A lower bound from overlapping impurity models for a 2×5 ladder in the Hubbard model

The 10 sites have one orbital each, and the 13 bonds are 1–2–3–4–5, 6–7–8–9–10, 1–6, 2–7, 3–8, 4–9 and 5–10. The Hamiltonian is H = −t Σ hᵢⱼ + U Σ nᵢ↑nᵢ↓, where hᵢⱼ = Σσ (c†ᵢσ cⱼσ + h.c.) hops along a bond. Here t = 1 and U = 2, so energies are in units of t.

We bound E₀, the lowest energy of this finite lattice model with six electrons, by writing H as small impurity models plus free electrons.

Bounds are rounded outwards (lower ones down, upper ones up). Gaps and their percentages come from the printed numbers.

The one-electron levels are ±2.732, ±2, ±1, ±0.732 and 0 (twice), so six free electrons close a shell below a gap of 0.268. The best determinant found, which breaks spin symmetry with |n↑ − n↓| up to 0.36, gives −9.692 and a Lanczos vector of spin 0 over 14,400 determinants gives E₀ ≤ −10.060. The difference, 0.368, serves as the correlation energy.

Let P be the spin-summed density matrix of free electrons at a temperature τ. For τ = 0.1, the best of seven tried for single sites, the chemical potential is −0.87 and the occupations, each rounded from its full value, are over 1.99 (×2), 1.58, 0.41 and under 0.01 (×6). In P, site i is tied to just one other orbital, its bath fᵢ ∝ Σ Pᵢⱼcⱼ over j ≠ i. Since 2n↑n↓ = (n − 1)² + (n − 1), we take from H, for each site, the two-orbital piece (nᵢ − 1)² − vΣσ(c†ᵢσfᵢσ + h.c.) + a(nᵢ − 1) + b(Σσ f†ᵢσfᵢσ − 1), with fᵢ normalized. What remains has no interaction, and the lowest energies of all the parts add up to a lower bound, although the fᵢ overlap. A piece's lowest energy is taken over all electron numbers. Below, fᵢ is row i of 100P, rounded and without its smallest entries, for the first of the equivalent sites; v, a and b are tuned; and the slack is the piece's mean in the symmetry-averaged trial state less its bound.

sites | fᵢ ∝ | v | a | b | energy ≥ | slack
1, 5, 6, 10 | 58c₆ + 42c₂ + 36c₇ − 14c₉ − 13c₈ + 11c₅ − 8c₄ + 8c₁₀ − 6c₃ | 0.28 | 1.12 | 0.15 | −0.4168 | 0.049
2, 4, 7, 9 | 45c₇ + 42c₁ + 36c₆ + 35c₃ + 23c₈ − 14c₁₀ − 8c₅ + 5c₄ − 5c₉ | 0.27 | 0.63 | −0.32 | −0.3921 | 0.068
3, 8 | 53c₈ + 35c₂ + 35c₄ + 23c₇ + 23c₉ − 13c₆ − 13c₁₀ − 6c₁ − 6c₅ | 0.17 | 0.95 | 0.09 | −0.2039 | 0.075

The 10 pieces add up to at least −3.6434. H's one-body matrix less theirs has eigenvalues e = −2.4328, −1.6837, −1.6788, −1.6743, −1.2951, −1.2253, −0.5031, −0.3812, 0.8442 and 1.6301, and the remainder is Σ e(n − 1) over those orbitals, plus (U/2)(6 − 10) = −4. With 6 electrons Σ e(n − 1) is at least −3.191, so E₀ ≥ −4 − 3.191 − 3.6434 = −10.8344. The 10 pieces' slacks add up to 0.618, which is 80% of the 0.7744 between this and the upper bound. The pieces take so much hopping that the gap at the Fermi level shrinks from 0.268 to almost nothing in the remainder.

With P unrounded, τ sets how far the baths reach. A piece can also be a bond with its baths (orthogonalized to it and each other), any one-body terms and tuned shares of U. Each bound is found and verified in about 0.1 s for sites and 1 s for bonds, and gaps are shares of the correlation energy.

τ | neighbours' share of Σ Pᵢⱼ², i ≠ j | E₀ ≥ from 10 sites | gap | E₀ ≥ from 13 bonds | gap
0.1 | 72% | −10.818 | 206% | −10.369 | 84%
0.2 | 76% | −10.848 | 214% | −10.404 | 93%
0.3 | 78% | −10.881 | 223% | −10.401 | 93%
0.5 | 83% | −10.939 | 239% | −10.372 | 85%
0.7 | 87% | −10.969 | 247% | −10.363 | 82%
1 | 92% | −10.989 | 252% | −10.373 | 85%
2 | 97% | −10.990 | 253% | −10.418 | 97%

At τ = 0.7, the 22 connected triples with their baths (up to six orbitals, 41 s) give E₀ ≥ −10.205, a gap of 39%. Without baths, the bounds and gaps are −11.465 (382%) for sites, −11.225 (317%) for bonds, −11.057 (271%) for triples and −10.615 (151%) for connected sets of four. At best, −10.205 ≤ E₀ ≤ −10.060. At other U, the best of those temperatures give:

U | best determinant | E₀ ≤ | τ | E₀ ≥ from sites | gap | τ | E₀ ≥ from bonds | gap
0.5 | −11.0064 | −11.0365 | 0.1 | −11.1908 | 513% | 0.3 | −11.0720 | 118%
1 | −10.549 | −10.665 | 0.1 | −11.020 | 306% | 0.1 | −10.776 | 96%
4 | −8.264 | −9.240 | 0.2 | −10.562 | 135% | 1 | −9.863 | 64%
8 | −6.707 | −8.403 | 2 | −10.211 | 107% | 1 | −9.353 | 56%